Casimir bounds for Fe₁₄ as an open chain of 14

All 14 sites are Fe³⁺ (s = 5/2). H = Σ J Sᵢ·Sⱼ over 13 bonds (model values, cm⁻¹):
J = 50 on 1–2, 2–3, 3–4, 4–5, 5–6, 6–7, 7–8, 8–9, 9–10, 10–11, 11–12, 12–13, 13–14
Bound E₀, the lowest of its 7.8×10¹⁰ energies, by splitting H into solvable pieces.

Bounds are rounded outwards (lower ones down, upper ones up). Gaps, the slack and its shares come from the printed numbers.

If H is a sum of pieces, E₀ is at least the sum of their lowest eigenvalues. S(A) sums the spins on the sites A, so S(A)² = Σ s(s+1) + 2Σ Sᵢ·Sⱼ. Two such spins of sizes a and b, coupled to c (written a ⊗ b → c), have S(A)·S(B) = [c(c+1) − a(a+1) − b(b+1)]/2. Images are under (1 14)(2 13)(3 12)(4 11)(5 10)(6 9)(7 8).

Minimizing each bond, E₀ ≥ −13×50×(5/2)×(5/2 + 1) = −5687.5. That would need S₂·S(1,3) = −2×8.75 = −17.5, below its minimum −15.

A star is a site with some of its neighbours. A linear program shares the couplings among stars:
  50 S₂·S(1,3) ≥ −50×(5/2)×(5 + 1) = −750; likewise S₁₃·S(12,14)
  50 S₄·S(3,5) ≥ −50×(5/2)×(5 + 1) = −750; likewise S₁₁·S(10,12)
  50 S₆·S(5,7) ≥ −50×(5/2)×(5 + 1) = −750; likewise S₉·S(8,10)
  50 S₇·S₈ ≥ −50×(5/2)×(5/2 + 1) = −437.5
So E₀ ≥ −2×750 − 2×750 − 2×750 − 437.5 = −4937.5.

Any state's mean energy bounds E₀ from above. A collinear state with 2, 4, 6, 8, 10, 12, 14 down satisfies every bond and gives −13×312.5 = −4062.5. In a coupled state Sᵢ acts as gᵢS(A) (projection theorem), with g = 1 at first. Joining A to B adds the energy K times the product S(A)·S(B), where K = Σ J gᵢgⱼ over the bonds between them:
  Align S(1,3) to 5: g = 1/2.
  Align S(12,14) to 5: g = 1/2.
  S(12,14) with S₁₃, 5 ⊗ 5/2 → 5/2: product (8.75 − 30 − 8.75)/2 = −15, K = 2×50×(1/2) = 50, energy −750; g scales by (30 − 15)/8.75 = 12/7 and −5/7.
  S(1,3) with S₂, 5 ⊗ 5/2 → 5/2: product (8.75 − 30 − 8.75)/2 = −15, K = 2×50×(1/2) = 50, energy −750; g scales by (30 − 15)/8.75 = 12/7 and −5/7.
  S(1,2,3) with S₅, 5/2 ⊗ 5/2 → 5: product (30 − 8.75 − 8.75)/2 = 6.25, K = 0, energy 0; g scales by 1/2 and 1/2.
  S₁₀ with S(12,13,14), 5/2 ⊗ 5/2 → 5: product (30 − 8.75 − 8.75)/2 = 6.25, K = 0, energy 0; g scales by 1/2 and 1/2.
  S(10,12,13,14) with S₁₁, 5 ⊗ 5/2 → 5/2: product (8.75 − 30 − 8.75)/2 = −15, K = 50×(1/2) + 50×(3/7) = 325/7, energy −4875/7; g scales by (30 − 15)/8.75 = 12/7 and −5/7.
  S(1,2,3,5) with S₄, 5 ⊗ 5/2 → 5/2: product (8.75 − 30 − 8.75)/2 = −15, K = 50×(3/7) + 50×(1/2) = 325/7, energy −4875/7; g scales by (30 − 15)/8.75 = 12/7 and −5/7.
  S₈ with S(10…14), 5/2 ⊗ 5/2 → 5: product (30 − 8.75 − 8.75)/2 = 6.25, K = 0, energy 0; g scales by 1/2 and 1/2.
  S(8,10…14) with S₉, 5 ⊗ 5/2 → 5/2: product (8.75 − 30 − 8.75)/2 = −15, K = 50×(1/2) + 50×(3/7) = 325/7, energy −4875/7; g scales by (30 − 15)/8.75 = 12/7 and −5/7.
  S₆ with S(8…14), 5/2 ⊗ 5/2 → 5: product (30 − 8.75 − 8.75)/2 = 6.25, K = 0, energy 0; g scales by 1/2 and 1/2.
  S(1…5) with S(6,8…14), 5/2 ⊗ 5 → 5/2: product (8.75 − 8.75 − 30)/2 = −15, K = 50×(1/2)×(6/7) = 150/7, energy −2250/7; g scales by (8.75 − 15)/8.75 = −5/7 and 12/7.
  S(1…6,8…14) with S₇, 5/2 ⊗ 5/2 → 0: product (0 − 8.75 − 8.75)/2 = −8.75, K = 50×(6/7) + 50×(36/49) = 3900/49, energy −4875/7.
So E₀ ≤ −2×750 − 4×4875/7 − 2250/7 = −32250/7, with S = 0.

method | certified E₀ | relative gap to −4721.5
13 bonds | ≥ −5687.5 | 20%
+ 12 stars | ≥ −4937.5 | 4.6%
+ mixtures of S(A)², S(B)², S(A)·S(B) on pairs, ≤ 6 connected sites, stars or bicliques (0.2 s) | ≥ −4937.5 | 4.6%
SDP, ⟨O†O⟩ ≥ 0 for O linear in the spins (49 moments, <0.1 s) | ≥ −5687.6 | 20%
SDP, O quadratic (2177 moments, 6 s) | ≥ −4735.2 | 0.29%
collinear | ≤ −4062.5 | 14%
coupled | ≤ −4607.1 | 2.4%
matrix-product state (80 multiplets kept, S = 0, 2 s) | ≤ −4721.5 | 0

Uncertified ⟨Sᵢ·Sⱼ⟩, averaged over images, in the matrix-product state (coupled state in brackets): −7.76 (−7.50) on 1–2, −7.01 (−7.50) on 2–3, −7.28 (−6.43) on 3–4, −7.14 (−7.50) on 4–5, −7.24 (−6.43) on 5–6, −7.16 (−7.50) on 6–7, −7.23 (−6.43) on 7–8. The last split's slack, −4721.5 + 4937.5 = 216, divides among its pieces by how far their means in that state (from unrounded correlations) exceed their minima:
piece | mean | minimum | share with images
50 S₇·S₈ | −362 | −437.5 | 35%
50 S₆·S(5,7) | −720 | −750 | 28%
50 S₄·S(3,5) | −721 | −750 | 27%
50 S₂·S(1,3) | −738.7 | −750 | 10%